Blume–Capel model on the lattice of corner-sharing octahedra, with J₁, J₂′, h and D

The infinite lattice of corner-sharing octahedra consists of the integer points (x, y, z) with exactly one odd coordinate, with metric R² = x² + y² + z². Each site has a spin S = 0 or ±1, and H = Σ J SᵢSⱼ + Σ D Sᵢ² − Σ h Sᵢ, counting each pair once, with couplings labelled by symmetry class.

class | R² | example | pairs per site
1 | 2 | (1,0,0) to (0,1,0) | 4
2′ | 4 | (−1,0,0) to (1,0,0), ends share 4 class-1 neighbours | 1

Bound the ground-state energy per site, E₀, for (J₁, J₂′, h, D) = (5, −1, 1, −2), (3, 1, 18, 5), (3, 1, 3, 2) and (4, 3, 9, 6).

With spatial averages M = ⟨S⟩, Q = ⟨S²⟩ and C = ⟨SᵢSⱼ⟩, the energy per site is E = 4J₁C₁ + J₂′C₂′ − hM + DQ. An inequality that holds in every state of a small cluster can be averaged over all the cluster's symmetry images. That makes it a linear constraint on these moments in any configuration, periodic or not. Below, a, b, c, … are the values on a cluster's sites, in order, and brackets give the classes of their pairs. Each step adds a constraint that the last optimum violates, and minimizes E again. The steps were picked from a wider search, with the final certificate known.

For (5, −1, 1, −2), E = −M − 2Q + 20C₁ − C₂′. Term by term, E ≥ −24 at the moments (M, Q, C₁, C₂′) = (1, 1, −1, 1).
On the pair a (1,0,0), b (0,1,0) [in class 1], the integer N = a+b has ⟨N⟩ = 2M and ⟨N²⟩ = 2Q + 2C₁, so N(N−1) ≥ 0 gives L₁ = −M + Q + C₁ ≥ 0. It was −1 at the last optimum; now linear programming gives E ≥ −23 at (0, 1, −1, 1).
On the equilateral triangle a (1,0,0), b (0,1,0), c (0,0,1) [all pairs in class 1], (a+b+c)(a+b+c+1) ≥ 0 gives L₂ = M + Q + 2C₁ ≥ 0. It was −1; now E ≥ −50/3 at (1/3, 1, −2/3, 1).
On the sites of L₁, −a − b + ab ≥ −1 in all 3² states, so L₃ = 1 − 2M + C₁ ≥ 0. It was −1/3; now E ≥ −76/5 at (1/5, 1, −3/5, 1).
On the sites of L₂, (a+b+c)(a+b+c−1) ≥ 0 gives L₄ = −M + Q + 2C₁ ≥ 0. It was −2/5; now E ≥ −13 at (0, 1, −1/2, 1).
On the sites of L₂, ab + ac + bc ≥ −1 in all 3³ states, so L₅ = 1 + 3C₁ ≥ 0. It was −1/2; now E ≥ −10 at (1/3, 1, −1/3, 1).
The certificate is E + 10 = (1/2)L₃ + (13/2)L₅ + 2(1 − Q) + (1 − C₂′), in which no term is negative. From above, a search of periodic cells suggests S = −1 where z ≡ 1 mod 2; otherwise S = +1 (3-site cell). Per cell SᵢSⱼ sums to −4 over 12 and 3 over 3 pairs, which matches the optimum, so E₀ = −10.
Relative to the ordering energy (a uniformly random configuration’s energy minus this one’s), −4/3 + 10 = 26/3, the gap went 162%, 150%, 77%, 60%, 35%, 0, and dropping one constraint reopens it to 35% (L₅). Dropping just L₃ costs nothing. For general couplings the multipliers are h/2 on L₃, (8J₁ − h)/6 on L₅, −D on (1 − Q) and −J₂′ on (1 − C₂′). Varying h alone, the proof holds for 0 ≤ h ≤ 40. Above 40 the structure is beaten by S = +1 everywhere, with moments (1, 1, 1, 1).

For (3, 1, 18, 5), E = −18M + 5Q + 12C₁ + C₂′. With L₁ to L₅, E ≥ −15/2 at (1/2, 1/2, 0, −1).
On (−1,0,0), (1,0,0) [in class 2′], (a+b−1)(a+b−2) ≥ 0 gives L₆ = 1 − 3M + Q + C₂′ ≥ 0. It was −1; now E ≥ −13/2 at (1/2, 1/2, 0, 0).
On the sites of L₂, (a+b+c−1)(a+b+c−2) ≥ 0 gives L₇ = 2 − 9M + 3Q + 6C₁ ≥ 0. It was −1; now E ≥ −6 at (1/3, 1, −1/3, −1).
On the regular octahedron a (0,0,−1), b (0,−1,0), c (−1,0,0), d (1,0,0), e (0,1,0), f (0,0,1) [ab, ac, ad, ae, bc, bd, bf, ce, cf, de, df, ef in class 1; af, be, cd in 2′], N = a+b+c+d+e+f has ⟨N⟩ = 6M and ⟨N²⟩ = 6Q + 24C₁ + 6C₂′, so (N−2)(N−3) ≥ 0 gives L₈ = 1 − 5M + Q + 4C₁ + C₂′ ≥ 0. It was −2; now E ≥ −13/3 at (2/3, 2/3, 1/3, 1/3).
On the sites of L₈, N = a+b+c+d+e+f has ⟨N⟩ = 6M and ⟨N²⟩ = 6Q + 24C₁ + 6C₂′, so (N−3)(N−4) ≥ 0 gives L₉ = 2 − 7M + Q + 4C₁ + C₂′ ≥ 0. It was −1/3; now E ≥ −25/6 at (1/2, 1/3, 1/4, 1/6).
The certificate is E + 25/6 = (4/3)L₇ + (1/2)L₈ + (1/2)L₉. Take S = −1 at (0,0,1); S = 0 at (0,0,3); otherwise S = +1, with periods (2,2,0), (2,0,2), (0,2,2) (6-site cell). Per cell SᵢSⱼ sums to 0 over 24 and 4 over 6 pairs, and the moments are (1/2, 5/6, 0, 2/3), so E₀ = −25/6.
Relative to the ordering energy, 10/3 + 25/6 = 15/2, the gap went 44%, 31%, 24%, 2.2%, 0, and dropping one constraint reopens it to 18% (L₇), 2.2% (L₈) or 2.2% (L₉). The simpler choice of S = 0 where y ≡ 1 mod 2; otherwise S = +1 (3-site cell) has moments (2/3, 2/3, 1/3, 2/3), so the certificate's nonzero term is L₈ = 1/3, and it lies (1/2)·(1/3) = 1/6 above the lower bound.

For (3, 1, 3, 2), E = −3M + 2Q + 12C₁ + C₂′. With L₁ to L₉, E ≥ −28/9 at (−1/9, 7/9, −1/3, −1).
On the sites of L₈, N = a+b+c+d+e+f has ⟨N⟩ = 6M and ⟨N²⟩ = 6Q + 24C₁ + 6C₂′, so N(N−1) ≥ 0 gives L₁₀ = −M + Q + 4C₁ + C₂′ ≥ 0. It was −13/9; now E ≥ −9/4 at (1/4, 11/12, −1/3, 2/3).
On the sites of L₈, N = a+b+c+d+e+f has ⟨N⟩ = 6M and ⟨N²⟩ = 6Q + 24C₁ + 6C₂′, so (N−1)(N−2) ≥ 0 gives L₁₁ = 1 − 9M + 3Q + 12C₁ + 3C₂′ ≥ 0. It was −1/2; now E ≥ −13/6 at (1/6, 5/6, −1/3, 2/3).
The certificate is E + 13/6 = L₄ + 2L₅ + (1/2)L₁₀ + (1/6)L₁₁. Take S = 0 at (1,0,0); S = −1 at (0,0,1), (0,0,3); otherwise S = +1, with periods (2,2,0), (2,0,2), (0,2,2) (6-site cell). Per cell SᵢSⱼ sums to −8 over 24 and 4 over 6 pairs, which matches the optimum, so E₀ = −13/6.
Relative to the ordering energy, 4/3 + 13/6 = 7/2, the gap went 27%, 2.4%, 0, and dropping one constraint reopens it to 9.5% (L₄), 24% (L₅), 4.8% (L₁₀) or 2.4% (L₁₁). As C₂′ = 2/3 − L₄ − (2/3)L₅ + L₁₀, any configuration within ε of E₀ has 2/3 − ε ≤ C₂′ ≤ 2/3 + 2ε.

For (4, 3, 9, 6), E = −9M + 6Q + 16C₁ + 3C₂′. With L₁ to L₁₁, E ≥ −1/2 at (1/6, 1/6, 0, 0).
The certificate is E + 1/2 = 2L₁ + L₄ + (3/2)L₁₀ + (1/2)L₁₁. Take S = +1 at (1,0,0); otherwise S = 0, with periods (2,2,0), (2,0,2), (0,2,2) (6-site cell). Per cell SᵢSⱼ sums to 0 over 24 and 0 over 6 pairs, which matches the optimum, so E₀ = −1/2.
Relative to the ordering energy, 4 + 1/2 = 9/2, dropping one constraint reopens the gap to 3.7% (L₁), 7.4% (L₄), 11% (L₁₀) or 5.6% (L₁₁). For general couplings the multipliers are 2J₂′ + 2D − 4J₁ on L₁, 4J₁ − 3J₂′ − D on L₄, (2J₂′ − h + D)/2 on L₁₀ and (h − D)/6 on L₁₁. Varying h alone, the proof holds for 6 ≤ h ≤ 12. Below 6 the structure is beaten by S = 0 everywhere, with moments (0, 0, 0, 0). Above 12 it is beaten by S = +1 where x ≡ 1 mod 2; otherwise S = 0 (3-site cell), with moments (1/3, 1/3, 0, 1/3).

The searches whose results were kept took 0.05 s, with candidate clusters and inequalities already listed.